A ground-state bootstrap for a spin-½ chain of period two with XZ, ZZ, Z and X terms

Each cell n ∈ ℤ has two spins ½, with Pauli matrices (Xₙ, Yₙ, Zₙ) and (X′ₙ, Y′ₙ, Z′ₙ), and

H = Σₙ [−X′ₙZₙ₊₁ + ZₙZ′ₙ + 0.5 Z′ₙ − 0.5 Xₙ].

Without a trial state, bound ⟨Zₙ⟩ and the energy per cell, e, in every translation-invariant ground state.

Bounds are rounded outwards (lower ones down, upper ones up). Widths and percentages come from the printed bounds.

A ground state is stationary and no local operator A can lower its energy, so ⟨[H, A]⟩ = 0 and ⟨A†[H, A]⟩ ≥ 0. For example,

[H, Xₙ] = 2i(−X′ₙ₋₁Yₙ + YₙZ′ₙ),
[H, Zₙ] = 2i(0.5Yₙ),
[H, X′ₙ] = 2i(0.5Y′ₙ + ZₙY′ₙ),
[H, Z′ₙ] = 2i(Y′ₙZₙ₊₁).

A semidefinite program over locally translation-invariant density matrices on four spins (ordered 1, 1′, 2, …) gives only ⟨Zₙ⟩ ≥ −1. Each line adds one equation, or the real part of one inequality, rescaled and with its strings translated to the origin. It was picked for its gain and brevity, from up to 12 violated ones tried at that step. Its value at the previous optimum and the program's new bound follow.
- A = Y₁: ⟨Z₁ + 2X₁Z′₁ − 2X′₁X₂⟩ = 0 (was −1.00), and now ⟨Zₙ⟩ ≥ −0.970.
- A = X₁Y′₁: ⟨X₁X′₁ + 2X₁Z′₁Z₂ + 2X′₁Y₂Y′₂⟩ = 0 (was −0.48), and now ⟨Zₙ⟩ ≥ −0.958.
- A = 2Y₁ + iX₁Z′₁ − Y₁Z′₁: ⟨5X₁ + 8Z₁ − 4X′₁ + 4Z′₁ − 4X₁Z′₁ − 12Z₁Z′₁ + 16X′₁Z₂ + 8X′₁Z′₂ − 4Z₁X′₁Z₂ − 8X′₁Z₂Z′₂⟩ ≥ 8 (was −14.71), and now ⟨Zₙ⟩ ≥ −0.939.
- A = 2Z′₁ − 2iY′₁Z₂ − Z′₁Z₂: ⟨5X₁ + 8Z₁ − 8X′₁ − 4Z′₁ − 8Z₁Z′₁ + 4X′₁X₂ + 18X′₁Z₂⟩ ≥ 16 (was 2.12), and now ⟨Zₙ⟩ ≥ −0.891.

Starting afresh from ⟨Zₙ⟩ ≤ 1:
- A = Y₁: ⟨Z₁ + 2X₁Z′₁ − 2X′₁X₂⟩ = 0 (was 1.00), and now ⟨Zₙ⟩ ≤ 0.970.
- A = Y′₁X₂: ⟨X′₁X₂ + 2Z₁X′₁X₂ − 2Y′₁Y₂Z′₂⟩ = 0 (was 0.73), and now ⟨Zₙ⟩ ≤ 0.931.
- A = 2X′₁ − 2iY′₁ + X′₁Z₂: ⟨X₁ − 20Z₁ − 9Z′₁ − 18Z₁Z′₁ + 8X′₁Z₂ − 4Z′₁Z₂ − 8Z₁Z₂ − 8Z₁Z′₁Z₂⟩ ≥ 8 (was −25.61), and now ⟨Zₙ⟩ ≤ 0.923.
- A = X′₁ + iZ′₁Y₂ − 2Z′₁Z₂: ⟨5X₁ + 3Z′₁ − 4Z₁Z′₁ + 6X′₁Z₂ − 2Y′₁Y₂ − 4Z₁X′₁Z₂⟩ ≥ 4 (was 3.12), and now ⟨Zₙ⟩ ≤ 0.906.

Starting afresh from e ≤ 1.950:
- A = 2X₂ − X′₁X₂ + 2iX′₁Y₂: ⟨4X₁ − 8Z₁ + 8X′₁ − 13Z′₁ − 28Z₁Z′₁ + 18X′₁Z₂ − 4Z′₁Z₂ + 16X′₁Z′₂ − 8Z₁Z′₁Z₂ + 8X′₁Z₂Z′₂⟩ ≥ 16 (was −71.67), and now e ≤ 0.505.
- A = Y′₁ + Z′₁Y₂ + 2iZ′₁Z₂: ⟨7X₁ − Z′₁ − 4Z₁Z′₁ + 11X′₁Z₂ + Y′₁Y₂ + 2Z₁Y′₁Y₂ + 2X′₁X₂Z′₂⟩ ≥ 12 (was −9.94), and now e ≤ −0.408.
- A = X′₁ − iY′₁ + iZ′₁Y₂: ⟨X₁ + 4Z₁ + 2Z′₁ + 6Z₁Z′₁ − X′₁Z₂ + Y′₁Y₂ + 2Z₁Y′₁Y₂ + 2X′₁X₂Z′₂⟩ ≤ −2 (was 5.87), and now e ≤ −0.862.

The state may be averaged over complex conjugation and over the Pauli strings that commute with H, which settles many equations. With the remaining ones that fit the window (for single strings A within it), and the inequalities of all A on k adjacent spins, the bounds are as follows. Widths are those of e, relative to the estimate |e| ≈ 1.94562 from the trial state below.

spins | k | equations | ⟨Zₙ⟩ | e | width / |e| | time
3 | 1 | 5 | −0.887 to 0.896 | −1.967 to −0.654 | 67% | 0.06 s
4 | 2 | 26 | −0.378 to 0.817 | −1.950 to −1.469 | 25% | 0.1 s
5 | 3 | 116 | 0.8052 to 0.8097 | −1.94585 to −1.94530 | 0.028% | 3 s

A matrix-product state of bond dimension 16 has ⟨Zₙ⟩ = 0.8077 and proves e ≤ −1.94562. On five spins:

conditions | ⟨Zₙ⟩
equations only | −0.855 to 0.840
equations, k = 1 | −0.706 to 0.813
equations, k = 2 | −0.092 to 0.811
equations, k = 3 | 0.8052 to 0.8097
e ≤ −1.94562 only | 0.768 to 0.833
equations, k = 3, e ≤ −1.94562 | 0.8052 to 0.8081

The interval from commutators, of width 0.0045, is 14 times narrower than the one from the trial energy, of width 0.065. On five spins positivity alone gives e ≥ −1.94661, and commutators raise that to −1.94585, closing about 77% of its gap to −1.94562. Without a trial state, the best bounds are 0.8052 ≤ ⟨Zₙ⟩ ≤ 0.8097 and −1.94585 ≤ e ≤ −1.94530. They come from the first table's row for five spins. The programs' certificates are not printed.